Critical couplings of the well r e^(−r) + 12e^(−3r), from Birman–Schwinger traces

In the continuum in three dimensions, H = −∇² − g v(r) (ħ = 1, mass ½), with v(r) = r e^(−r) + 12e^(−3r). Bound states with ℓ = 0 appear at couplings g₁ < g₂ < …. Bound the first two from the sums Tₙ = Σⱼ gⱼ⁻ⁿ, then repeat for v multiplied by e^(−r) and for v multiplied by r.

Bounds are rounded outwards (lower ones down, upper ones up). Percentages come from the printed numbers.

At zero energy the reduced radial function obeys f″ = −g v f. Starting from f(∞) = 1, it is regular when the Jost function D(g) = f(0) vanishes. In f = Σ(−g)ⁿfₙ, with f₀ = 1, each fₙ₊₁ is v fₙ integrated twice from infinity. With D = Σ(−g)ⁿdₙ:

v f₀ = r e^(−r) + 12e^(−3r)
f₁ = (2 + r)e^(−r) + 4e^(−3r)/3
d₁ = 2 + 4/3 = 10/3 ≈ 3.333333
v f₁ = (2r + r²)e^(−2r) + (24 + 40r/3)e^(−4r) + 16e^(−6r)
f₂ = (7/8 + r + r²/4)e^(−2r) + (23/12 + 5r/6)e^(−4r) + 4e^(−6r)/9
d₂ = 7/8 + 23/12 + 4/9 = 233/72 ≈ 3.236111
v f₂ = (7r/8 + r² + r³/4)e^(−3r) + (21/2 + 167r/12 + 23r²/6)e^(−5r) + (23 + 94r/9)e^(−7r) + 16e^(−9r)/3
f₃ = (53/324 + 65r/216 + r²/6 + r³/36)e^(−3r) + (1274/1875 + 1019r/1500 + 23r²/150)e^(−5r) + (1637/3087 + 94r/441)e^(−7r) + 16e^(−9r)/243
d₃ = 53/324 + 1274/1875 + 1637/3087 + 16/243 ≈ 1.439179
d₄ ≈ 0.3637372, d₅ ≈ 0.05910612, d₆ ≈ 0.006685876

Decimals are shown rounded, and later steps use unrounded values. D is the determinant Π(1 − g/gⱼ) of a positive kernel, so T₁ = d₁, T₂ = d₁T₁ − 2d₂, and so on by Newton's identities:

T₂ = 100/9 − 233/36 = 167/36 ≈ 4.638889
T₃ = 835/54 − 1165/108 + 299885293/69457500 ≈ 8.993462
T₄ ≈ 29.97821 − 15.01196 + 4.797263 − 1.454949 ≈ 18.30856
T₅ ≈ 37.68396, T₆ ≈ 77.77743

Positivity means Tₙ^(−1/n) < g₁ < Tₙ₋₁/Tₙ. By Bonferroni's inequalities, the first zero of D cut off at order n is a lower bound for odd n and an upper one for even n. A validated node count gives 0.48404168 < g₁ < 0.48404169, and brackets give each printed bound's relative error, from the middle of that interval.

n | Tₙ^(−1/n) | Tₙ₋₁/Tₙ | zero at order n
1 | 0.300 (38%) | none | 0.300 (38%)
2 | 0.464 (4.1%) | 0.719 (49%) | none
3 | 0.4808 (0.67%) | 0.516 (6.6%) | 0.469 (3.1%)
4 | 0.48343 (0.13%) | 0.4913 (1.5%) | 0.4855 (0.30%)
5 | 0.48391 (0.027%) | 0.4859 (0.38%) | 0.483963 (0.016%)
6 | 0.484013 (0.0059%) | 0.48452 (0.099%) | 0.4840449 (0.00066%)

Four traces also define a 2×2 Ritz problem, (T₁ − gT₂)(T₃ − gT₄) = (T₂ − gT₃)², or g² − 4.768777g + 2.089128 = 0. Its roots G₁ ≈ 0.48803 and G₂ ≈ 4.2807 give g₁ ≤ 0.4881, 1.8 times closer than T₃/T₄, and g₂ ≤ 4.29. Taking G₂⁻⁴ ≈ 0.00298 out of T₄ raises that trace's bound from 0.483433 to g₁ ≥ 0.483452, which removes 3.1% of its error. Taking G₁⁻² ≈ 4.1986 out of T₂ gives g₂ ≥ 1.50, which is 18% below the node count's g₂ ≈ 1.8281.

For v multiplied by e^(−r):
v f₀ = r e^(−2r) + 12e^(−4r)
f₁ = (1/4 + r/4)e^(−2r) + 3e^(−4r)/4
d₁ = 1/4 + 3/4 = 1
v f₁ = (r/4 + r²/4)e^(−4r) + (3 + 15r/4)e^(−6r) + 9e^(−8r)
f₂ = (7/512 + r/32 + r²/64)e^(−4r) + (17/144 + 5r/48)e^(−6r) + 9e^(−8r)/64
d₂ = 7/512 + 17/144 + 9/64 = 1255/4608 ≈ 0.2723524
v f₂ = (7r/512 + r²/32 + r³/64)e^(−6r) + (21/128 + 71r/144 + 7r²/24)e^(−8r) + (17/12 + 89r/64)e^(−10r) + 27e^(−12r)/16
f₃ = (53/165888 + 65r/55296 + r²/768 + r³/2304)e^(−6r) + (725/147456 + 23r/2304 + 7r²/1536)e^(−8r) + (1627/96000 + 89r/6400)e^(−10r) + 3e^(−12r)/256
d₃ = 53/165888 + 725/147456 + 1627/96000 + 3/256 = 5624081/165888000 ≈ 0.03390288
d₄ ≈ 0.002403167
T₂ = 1 − 1255/2304 = 1049/2304 ≈ 0.4552951
T₃ = 1049/2304 − 1255/4608 + 5624081/55296000 = 15740081/55296000 ≈ 0.2846513
T₄ ≈ 0.2846513 − 0.1240007 + 0.03390288 − 0.009612669 ≈ 0.1849408
Then g² − 17.42311g + 24.35491 = 0, so 1.52493 ≤ g₁ ≤ 1.5327 and, from T₂, 5.81 ≤ g₂ ≤ 15.90.

For v multiplied by r:
v f₀ = r²e^(−r) + 12r e^(−3r)
f₁ = (6 + 4r + r²)e^(−r) + (8/9 + 4r/3)e^(−3r)
d₁ = 6 + 8/9 = 62/9 ≈ 6.888889
v f₁ = (6r² + 4r³ + r⁴)e^(−2r) + (72r + 440r²/9 + 40r³/3)e^(−4r) + (32r/3 + 16r²)e^(−6r)
f₂ = (57/8 + 21r/2 + 27r²/4 + 2r³ + r⁴/4)e^(−2r) + (89/24 + 1223r/144 + 155r²/36 + 5r³/6)e^(−4r) + (14/81 + 16r/27 + 4r²/9)e^(−6r)
d₂ = 57/8 + 89/24 + 14/81 = 1783/162 ≈ 11.00617
d₃ ≈ 7.693859, d₄ ≈ 3.000134
T₂ = 3844/81 − 1783/81 = 229/9 ≈ 25.44444
T₃ = 14198/81 − 55273/729 + 835151076394067/36182582296875 ≈ 122.5452
T₄ ≈ 844.20045 − 280.04595 + 53.00214 − 12.00053 ≈ 605.1561
Then g² − 2.761314g + 0.5171250 = 0, so 0.201621 ≤ g₁ ≤ 0.20207 and, from T₂, 1.02 ≤ g₂ ≤ 2.56.

In these two cases node counts give g₁ ≈ 1.52576 and 0.201659, and g₂ ≈ 7.0611 and 1.2155, so g₂/g₁ goes from 3.78 to 4.63 and 6.03. Bargmann's 1/T₁ now falls short of g₁ by 34% and 28%, and T₂^(−1/2) by 2.9% and 1.7%.